A local average in the hard-core lattice gas on a three-dimensional net with coordination 4 and 6

The infinite net has sites A and B in each cell (x,y,z). The bonds are A–A(1,0,0), A–B, A–B(0,−1,0), A–B(0,0,−1), A–B(0,−1,−1) and their translates, where a bare letter means cell 0. Each site holds n = 0 or 1 particles. The Boltzmann weight has a factor (1 − nᵢnⱼ) for each bond and (1/3)^nᵢ for each site. Bound ⟨nᵢ⟩ on site A, averaged over the lattice's symmetries, in any periodic Gibbs state.

Bounds are rounded outwards (lower ones down, upper ones up), and the gaps between them come from the printed numbers.

Averaging over lattice symmetries keeps a state Gibbs. In a Gibbs state any finite set of free sites has Boltzmann probabilities given its boundary (the Dobrushin–Lanford–Ruelle equations), but the boundary's distribution is unknown. So any quantity's average lies between its least and greatest conditional mean, and terms that average to zero by symmetry may be added to it first. The tables give these conditional means, with one boundary state for each distinct row of means, and in each ⟨X⟩ is the wanted average. Boundary states that break an exclusion, or leave the free sites no allowed state, cannot occur and are left out.

Let site 0 = A be free, with the boundary 1 = A(1,0,0), 2 = A(−1,0,0), 3 = B, 4 = B(0,−1,0), 5 = B(0,0,−1), 6 = B(0,−1,−1). Take X = n₀ and Y = (n₁ + n₂)/2. By symmetry ⟨X⟩ = ⟨Y⟩.
boundary | odds 0:1 | X | Y | X − (X − Y) | X − (1/5)(X − Y)
000000 | 3:1 | 1/4 | 0 | 0 | 1/5
000001 | 1:0 | 0 | 0 | 0 | 0
010000 | 1:0 | 0 | 1/2 | 0.500 | 0.100
110000 | 1:0 | 0 | 1 | 1.000 | 1/5
X − (X − Y) is least at 000000 and 000001, so ⟨X⟩ ≥ 0. X − (1/5)(X − Y) is greatest at 000000 and 110000, so ⟨X⟩ ≤ 1/5.

Let sites 0 = B(0,−1,−1) and 1 = A be free, with the boundary 2 = A(0,−1,−1), 3 = A(0,0,−1), 4 = A(0,−1,0), 5 = A(1,0,0), 6 = A(−1,0,0), 7 = B, 8 = B(0,−1,0), 9 = B(0,0,−1). Take X = n₁, Y = (n₅ + n₆)/2, V = n₀ and W = (n₇ + n₈ + n₉)/3. By symmetry ⟨X⟩ = ⟨Y⟩ and ⟨V⟩ = ⟨W⟩.
boundary | odds 00:01:10 | X | Y | V | W | X − (6/19)(X − Y) − (8/17)(V − W) | X − (1/5)(X − Y)
00000000 | 3:1:1 | 1/5 | 0 | 1/5 | 0 | 0.043 | 0.160
00000001 | 3:0:1 | 0 | 0 | 1/4 | 1/3 | 2/51 | 0
00000011 | 3:0:1 | 0 | 0 | 1/4 | 2/3 | 0.196 | 0
00000111 | 3:0:1 | 0 | 0 | 1/4 | 1 | 0.353 | 0
00001000 | 3:0:1 | 0 | 1/2 | 1/4 | 0 | 0.040 | 0.100
00001001 | 3:0:1 | 0 | 1/2 | 1/4 | 1/3 | 0.197 | 0.100
00001011 | 3:0:1 | 0 | 1/2 | 1/4 | 2/3 | 0.354 | 0.100
00001111 | 3:0:1 | 0 | 1/2 | 1/4 | 1 | 0.511 | 0.100
00011000 | 3:0:1 | 0 | 1 | 1/4 | 0 | 0.198 | 1/5
00011001 | 3:0:1 | 0 | 1 | 1/4 | 1/3 | 0.355 | 1/5
00011011 | 3:0:1 | 0 | 1 | 1/4 | 2/3 | 0.512 | 1/5
00011111 | 3:0:1 | 0 | 1 | 1/4 | 1 | 0.669 | 1/5
00100000 | 3:1:0 | 1/4 | 0 | 0 | 0 | 0.171 | 1/5
00100001 | 1:0:0 | 0 | 0 | 0 | 1/3 | 0.157 | 0
00100101 | 1:0:0 | 0 | 0 | 0 | 2/3 | 0.314 | 0
00101000 | 1:0:0 | 0 | 1/2 | 0 | 0 | 0.158 | 0.100
00101001 | 1:0:0 | 0 | 1/2 | 0 | 1/3 | 0.315 | 0.100
00101101 | 1:0:0 | 0 | 1/2 | 0 | 2/3 | 0.472 | 0.100
00111000 | 1:0:0 | 0 | 1 | 0 | 0 | 0.316 | 1/5
00111001 | 1:0:0 | 0 | 1 | 0 | 1/3 | 0.473 | 1/5
00111101 | 1:0:0 | 0 | 1 | 0 | 2/3 | 0.630 | 1/5
10000111 | 1:0:0 | 0 | 0 | 0 | 1 | 0.471 | 0
10001111 | 1:0:0 | 0 | 1/2 | 0 | 1 | 0.628 | 0.100
10011111 | 1:0:0 | 0 | 1 | 0 | 1 | 0.786 | 1/5
X − (6/19)(X − Y) − (8/17)(V − W) is least at 00000001, so ⟨X⟩ ≥ 2/51. X − (1/5)(X − Y) is greatest at 00011000, 00011001 and seven other rows, so ⟨X⟩ ≤ 1/5.

Using every such identity gives a linear program for the boundary states' probabilities. Each row below adds one set of free sites, which replaces any that it contains. Gaps are relative to |⟨nᵢ⟩|, which is 0.103 at the last row's midpoint.
region added | unknowns | ⟨nᵢ⟩ ≥ | ⟨nᵢ⟩ ≤ | gap | time
each single site | 24 | 0.000 | 0.200 | 194% | 0.01 s
B(0,−1,−1), A | 72 | 0.083 | 0.130 | 46% | 0.02 s
A, A(1,0,0) | 195 | 0.083 | 0.118 | 34% | 0.05 s
B(0,−1,−1), B(0,−1,0), A | 249 | 0.087 | 0.118 | 30% | 0.07 s
B(0,−1,−1), A, B | 360 | 0.087 | 0.118 | 30% | 0.1 s
B(0,−1,−1), B(0,0,−1), B(0,−1,0), A | 399 | 0.087 | 0.118 | 30% | 0.2 s
B(0,−1,−1), B(0,0,−1), B(0,−1,0), A, B | 276 | 0.087 | 0.118 | 30% | 0.1 s

In row 2, the range is [0.000, 0.251] from one region and its own symmetries alone, [0.045, 0.191] with identities between single sites and [0.079, 0.146] with those between pairs. Using translations as the only lattice symmetry gives [0.067, 0.181]. With the weight (1/3)^(nᵢ) changed to w^(nᵢ), row 2 gives [0.064, 0.075] at w = 1/8, [0.076, 0.099] at w = 1/5, [0.080, 0.157] at w = 1/2 and [0.073, 0.182] at w = 2/3.